Quantum Max Cut on a graph with 7 vertices and 10 edges

On 7 qubits, hᵢⱼ = (1 − SWAPᵢⱼ)/2 projects on a singlet. Bound the top eigenvalue λ of Σ hᵢⱼ over the 10 edges 1–2, 1–5, 2–3, 3–4, 3–5, 3–6, 3–7, 4–5, 5–6, 5–7.

Bounds are rounded outwards (lower ones down, upper ones up). Percentages come from the printed bounds, and the share of λ that the matching achieves is rounded down.

Any state's score bounds λ from below. A maximum cut, {1,2,4,6,7} | {3,5}, misses 1–2, 3–5, and scores 8/2 as a product state. Singlets on the matching 1–2, 3–7, 5–6 leave 1/4 on the other edges, and score 3 + 7/4 = 4.75.

From above, a star of d edges has Σh ≤ (d+1)/2, so the positive parts of 2⟨h⟩ − 1 form a fractional matching. Its dual, yᵢ + yⱼ ≥ 1 with y = 1 on {2,3,5} (0 elsewhere), gives λ ≤ (10 + 3)/2 = 6.5.

Squares of Hermitian operators are nonnegative, and expand by h² = h and {hᵢⱼ, hᵢₖ} = (hᵢⱼ + hᵢₖ − hⱼₖ)/2. Images are under the 12 symmetries generated by (6 7), (4 6) and (1 2)(3 5).
  (4 − 3h₁₂ − 2h₁₅)² = 16 − 12h₁₂ − 9h₁₅ − 3h₂₅, weight 4, 2 images
  (7 − 2h₁₅ − h₃₅ − 3(h₄₅ + h₅₆ + h₅₇))² = 49 − 14h₁₅ − 7.5h₃₅ − 19.5(h₄₅ + h₅₆ + h₅₇) − h₁₃ − 3(h₁₄ + h₁₆ + h₁₇) − 1.5(h₃₄ + h₃₆ + h₃₇) − 4.5(h₄₆ + h₄₇ + h₆₇), weight 2, 2 images
  (7 − 2(h₁₅ + h₃₅) − 3(h₄₅ + h₅₆ + h₅₇))² = 49 − 13(h₁₅ + h₃₅) − 18(h₄₅ + h₅₆ + h₅₇) − 2h₁₃ − 3(h₁₄ + h₁₆ + h₁₇ + h₃₄ + h₃₆ + h₃₇) − 4.5(h₄₆ + h₄₇ + h₆₇), weight 3, 2 images
The weighted sum is ≥ 0, with constant 2×4×16 + 2×2×49 + 2×3×49 = 618. Dropping non-edges, each coefficient of −h should reach 105:
  1–2: 2×4×12 = 96, short by 9
  1–5, 2–3: 4×9 + 2×14 + 3×13 = 103, short by 2 each
  3–4, 3–6, 3–7, 4–5, 5–6, 5–7: 2×1.5 + 2×19.5 + 3×3 + 3×18 = 105
  3–5: 2×2×7.5 + 2×3×13 = 108
Since h ≤ 1, λ ≤ (618 + 13)/105 < 6.0096.

Diagonalization certifies 5.59629 ≤ λ ≤ 5.59630. Measured from the lower end, the stars are 16% off and these squares 7.4%. At level k of a hierarchy, a semidefinite program finds the best sum of squares of degree-k polynomials in Paulis or swaps:
  Pauli level 1 (7 moments): λ ≤ 7.7458, 38% off
  swap level 1 (26 moments): λ ≤ 5.6264, 0.54% off
  Pauli level 2 (26 moments): λ ≤ 5.5980, 0.031% off
  swap level 2 (41 moments, 0.2 s): λ ≤ 5.59630, <0.001% off

Uncertified ⟨h⟩ at swap level 1 (in brackets, the top eigenstate), for one edge of each symmetry class: 0.91 (0.96) on 1–2, 0.42 (0.34) on 1–5, 0.63 (0.65) on 3–4, 0.09 (0.04) on 3–5.

Total spin 7/2 scores 0. For each lower total spin S, the top eigenvalue, and its bound from swap level 1 with ⟨hS²⟩ = S(S+1)⟨h⟩ imposed:
  S = 5/2, irrep [6,1], dimension 7 − 1 = 6: x/2 ≈ 3.151, where x² − 9x + 17 = 0; bound 3.152
  S = 3/2, irrep [5,2], dimension 21 − 7 = 14: x/2 ≈ 5.145, where x³ − 18x² + 91x − 120 = 0; bound 5.155
  S = 1/2, irrep [4,3], dimension 35 − 21 = 14: x/2 ≈ 5.596, where x² − 17x + 65 = 0; bound 5.604
Only S = 1/2 has a bound reaching λ.

By the printed squares alone, the matching achieves 4.75/6.0096 ≥ 79.0% of λ.